Glauber dynamics of the Ising model with mixed couplings on the anisotropic honeycomb lattice

Every site of the anisotropic honeycomb lattice (each site has 2 zigzag bonds and 1 vertical bond) has a spin + or −. A configuration's weight has a factor 1/3 per zigzag bond with equal spins and 6/5 per vertical bond with equal spins. At rate 1 each site is redrawn given the rest. Bound the generator's least nonzero decay rate Δ, for all large periodic systems whose sides are multiples of 6 cells.

All bounds and ranges are rounded outwards (lower limits down, upper ones up). The percentage width comes from the printed bounds.

Dobrushin's bound. A one-site difference between two coupled copies heals at rate 1. It spreads to a neighbour no faster than its influence, the total variation by which it changes that neighbour's law. So Δ ≥ 1 − Σ influence. Throughout, outside neighbours are treated as independent, even if shared or adjacent, which only adds cases. A site's law, as one neighbour (the partner) changes, with one row for each value of its odds:
other neighbours | odds +:− without the partner | P(+) if the partner is +, − | influence
zigzag bond:
zigzag +, vertical + | 2:5 | 2/17, 6/11 | 80/187
zigzag +, vertical − | 5:18 | 5/59, 5/11 | 240/649
zigzag −, vertical + | 18:5 | 6/11, 54/59 | 240/649
zigzag −, vertical − | 5:2 | 5/11, 15/17 | 80/187
vertical bond:
zigzag ++ | 1:9 | 2/17, 5/59 | 33/1003
zigzag +− | 1:1 | 6/11, 5/11 | 1/11
zigzag −− | 9:1 | 54/59, 15/17 | 33/1003
Here 1 − (2·80/187 + 1·1/11) gives Δ ≥ 10/187.

Pairs. Minus the generator is a sum H of projectors hₓ = 1 − (conditional average over site x), which commute unless adjacent, so H² ≥ H + Σ{h,h′} over bonds. Also {h,h′} ≥ −c(h + h′), with c the two sites' maximal correlation given the rest. The largest distinct values:
bond | their odds without each other | joint weights | c²
zigzag | 2:5, 2:5 | [[4,30], [30,25]] | 800²/(34·55·34·55) = 6400/34969
vertical | 1:1, 1:1 | [[6,5], [5,6]] | 11²/(11·11·11·11) = 1/121
So the largest c on each bond equals the largest influence, and this gains nothing on Dobrushin.

The coefficient of h may depend on the other sites, which h leaves alone. An exact check shows {h,h′} + ah + a′h′ ≥ 0 with these a, listed by the site's odds without its partner, for partner +, −:
zigzag bond: 2:5 → 0.428, 0.428; 5:18 → 0.401, 0.365; 18:5 → 0.365, 0.401; 5:2 → 0.428, 0.428
vertical bond: 1:9 → 0.029, 0.082; 9:1 → 0.082, 0.029; 1:1 → 0.091, 0.091
Over its bonds, a site's a add up to 2·0.428 + 0.029 = 0.885 amid zigzag ++, vertical +; 2·0.401 + 0.082 = 0.884 amid zigzag ++, vertical −; 0.428 + 0.365 + 0.091 = 0.884 amid zigzag +−, vertical +; 0.365 + 0.428 + 0.091 = 0.884 amid zigzag +−, vertical −; 2·0.401 + 0.082 = 0.884 amid zigzag −−, vertical +; 2·0.428 + 0.029 = 0.885 amid zigzag −−, vertical −. The largest possible sum is 0.885, so Δ ≥ 0.115.

Clusters. A semidefinite program shares the products in H² among the bonds and the connected sets of k sites, so that each set's Σb{h,h′} + Σah is ≥ 0 for every boundary. Then Δ ≥ 1 − Σa, summed over the sets that contain a site.
k | shapes | boundary cases | Δ ≥ (each a constant) | Δ ≥ (each a depends on the neighbours) | unknowns in the latter | seconds
2 | 2 | 16 | 0.0534 | 0.116 | 14 | 0.02
3 | 2 | 60 | 0.0965 | 0.130 | 55 | 0.09
4 | 5 | 187 | 0.117 | 0.138 | 132 | 1
5 | 8 | 698 | 0.127 | 0.141 | 345 | 35
Without the positive products of non-neighbours, k = 5 gives 0.136.

Upper bound. Δ ≤ ⟨H²⟩/⟨H⟩ for any test function. Take Σεₓuₓ, with u = 1, −1 on +, − and ε changing sign across zigzag bonds only. With dₓ = hₓuₓ, the ratio is 1 + 2Σ_bonds Re(ε*ε′)⟨dd′⟩/Σ_sites |ε|²⟨d²⟩. Each average lies between its extremes over all boundary conditions of a surrounding patch:
patch | ⟨d²⟩ | ⟨dd′⟩ zigzag | ⟨dd′⟩ vertical | Δ ≤
6 sites (0.01 s) | 0.512 to 0.667 | 0.198 to 0.267 | −0.0449 to −0.0228 | 0.373
10 sites (0.01 s) | 0.546 to 0.634 | 0.211 to 0.255 | −0.0382 to −0.0272 | 0.292
14 sites (0.03 s) | 0.567 to 0.614 | 0.223 to 0.247 | −0.0364 to −0.0287 | 0.227
20 sites (0.6 s) | 0.579 to 0.604 | 0.228 to 0.241 | −0.034 to −0.0306 | 0.195
Per cell, the last is 1 + (−4·0.228 − 2·0.0306)/(2·0.604). So 0.141 ≤ Δ ≤ 0.195, a width of 28% of the upper bound.